Weighted cluster bounds for the depleted Kondo model on the edge-centred cubic lattice at n = 1

Spin-½ electrons move on an infinite three-dimensional lattice with sites A, B, C and D in each cell. Each site i of kind B, C or D also has a localized spin ½, labelled i′. Each cell's bonds, with the far end's cell offset in brackets, are A–B, A–C, A–D, B–A(1,0,0), C–A(0,1,0), D–A(0,0,1). Coordination numbers are 6 for A, and 2 for B, C and D.

  H = −Σ_bonds t T_ij + Σ_sites J_K S_i·S_i′,

with T_ij = Σ_σ (c†_iσ c_jσ + h.c.) and S_i the spin at i. Here t = 1; J_K = 0 on A; J_K = −8 on B, C and D. There is n = 1 electron per site, and e is the ground-state energy per site. How well do clusters of 2 to 6 sites, and stars, bound e from below?

Bounds are rounded outwards (lower ones down, upper ones up), and levels are rounded down unless marked “about”. Unless stated otherwise, gaps and percentages come from the printed numbers.

Single bonds. Sharing each site's terms equally among its bonds writes H as a sum of two-site operators h.
  6 per cell (1 = A, 2 = B): h = −T_12 − 4 S_2·S_2′. With N = 0 to 4 electrons the lowest levels are 0, −0.5 − 0.5√5 ≥ −1.6181, 0.5 − 0.5√33 ≥ −2.3723, −0.5 − 0.5√5 ≥ −1.6181 and 0.
The minima add, so e ≥ 6 × (−2.3723)/4 ≥ −3.5585.

Stars. Give each site its own terms and half of each of its bonds. Its neighbours then enter through a single orbital 2, with hopping ½√(Σt²).
  A: Σt² = 6 × 1², so h = −√1.5 T_12, with lowest levels 0, −0.5√6 ≥ −1.2248, −√6 ≥ −2.4495, −0.5√6 ≥ −1.2248 and 0 for N = 0 to 4.
  B, C and D: Σt² = 2 × 1², so h = −√0.5 T_12 − 8 S_1·S_1′, with lowest levels 0, −1 − 0.5√6 ≥ −2.2248, −2.5920, −1 − 0.5√6 ≥ −2.2248 and 0 for N = 0 to 4.
So e ≥ [−2.4495 + 3 × (−2.5920)]/4 ≥ −2.5564.

Upper bounds come from trial states. Uncorrelated sites, filled at random so as to minimize just the on-site terms, have energy −1.5. A Fermi sea among frozen local spins (a net spin of 0.62 per site) gives e ≤ −2.2991. Separate rods holding 3/4 of the bonds, in matrix-product states of bond dimension 50, give e ≤ −2.1575. A gap is the distance from a lower bound to −2.2991, relative to the energy −1.5 + 2.2991 = 0.7991 gained over the uncorrelated sites.

Anderson's clusters. Averaging a ground state over the lattice's symmetries keeps its energy and gives equivalent terms equal means. The equivalent sites are B ~ C ~ D. So if a cluster operator h has the same total coefficient, for each type of term, as one cell of H, then 4e = ⟨h⟩, which is at least the lowest level λ of h over all sectors of particle number and Sᶻ. Particle–hole symmetry makes a chemical potential unnecessary. A cluster's means refer to the lowest state of h, or to a mixture if there are several. The table gives the lower bound on e when each total is shared equally, and when the shares are optimized. Sites are named by position, so B100 is site B of cell (1,0,0).
row | sites | shape | bonds | largest sector | equal weights | optimized | gap | seconds
(a) | A000 B000 C000 | path | 2 | 28 | −3.0531 | −3.0531 | 94% | <0.1
(b) | A000 B000 A100 | path | 2 | 18 | −2.7837 | −2.7837 | 61% | <0.1
(c) | A000 B000 C000 D000 | star | 3 | 173 | −2.8255 | −2.8255 | 66% | <0.1
(d) | A000 B000 C000 A010 | path | 3 | 104 | −2.9114 | −2.7837 | 61% | 0.1
(e) | B010 C100 A110 B110 C110 | star | 4 | 1126 | −2.6834 | −2.6834 | 48% | 0.2
(f) | A000 B000 C000 A010 A100 | path | 4 | 325 | −2.7307 | −2.7070 | 51% | 0.2
(g) | B011 C101 D110 A111 B111 C111 | star | 5 | 7592 | −2.5823 | −2.5823 | 35% | 5
(h) | A000 B000 C000 D000 A001 A010 | tree | 5 | 2136 | −2.7765 | −2.6580 | 45% | 1
With equal weights (c), (d) and (h) each lose to some smaller cluster. No row reaches the star bound.

Number the sites as listed, from 1. Row (d) has bonds 12 13 34. Its optimized weights round to
  h = −3 T_13 − 3 T_34 − 24 S_3·S_3′.
With 0, 1, 2, … electrons the lowest levels are about 0.00, −8.20, −11.135, −11.135, −11.135, −11.135, −11.135, −8.20, 0.00. The proved minimum gives e ≥ −11.1347/4 ≥ −2.7837.

Row (f) has bonds 12 13 25 34. Its optimized weights round to
  h = −3.64(T_12 + T_13)/2 − 2.36(T_25 + T_34)/2 − 24(S_2·S_2′ + S_3·S_3′)/2.
The levels are about 0.00, −4.70, −8.59, −10.15, −10.828, −10.828, −10.828, −10.15, −8.59, −4.70, 0.00. The proved minimum gives e ≥ −10.8277/4 ≥ −2.7070.

Row (h) has bonds 12 13 14 36 45. In its certificate, h is the sum over rows of the coefficient times the average of the operators.
operators | equal share | mean at equal shares (uncertified) | optimized coefficient, rounded
T_ij, total −6:
  T_12 | 1/5 | 1.27 | −0.91
  T_13, T_14 | 2/5 | 0.81 | −3.64
  T_36, T_45 | 2/5 | 1.50 | −1.45
S_i·S_i′ on B, C and D, total −24:
  S_2·S_2′ | 1/3 | 0.19 | −2.48
  S_3·S_3′, S_4·S_4′ | 2/3 | 0.16 | −21.52
The levels are about 0.00, −4.40, −7.96, −9.52, −10.19, −10.52, −10.632, −10.52, −10.19, −9.52, −7.96, −4.40, 0.00. The proved minimum gives e ≥ −10.6320/4 = −2.6580. Equal weights let ⟨T_36⟩ exceed ⟨T_13⟩ by 0.69, and the optimum brings both to about 1.06.

Reweighting (h) gains 0.1185, or 25% of its gap at equal weights. By the unrounded bounds of separate runs, reweighting only T_ij gives 81% of that gain and only S_i·S_i′ gives 9%.

The gap 0.3589 of (h) splits among the terms of H by the difference of their uncertified means:
term | coefficient per site | mean in the bound | in the best trial state | part of the gap
T_ij | −1.5 | 1.0605 | 0.7322 | 0.492
S_i·S_i′ on B, C and D | −6 | 0.1779 | 0.2001 | −0.133

Result: −2.5564 ≤ e ≤ −2.2991, a gap of 32%. The lower bound comes from the stars, as worked above.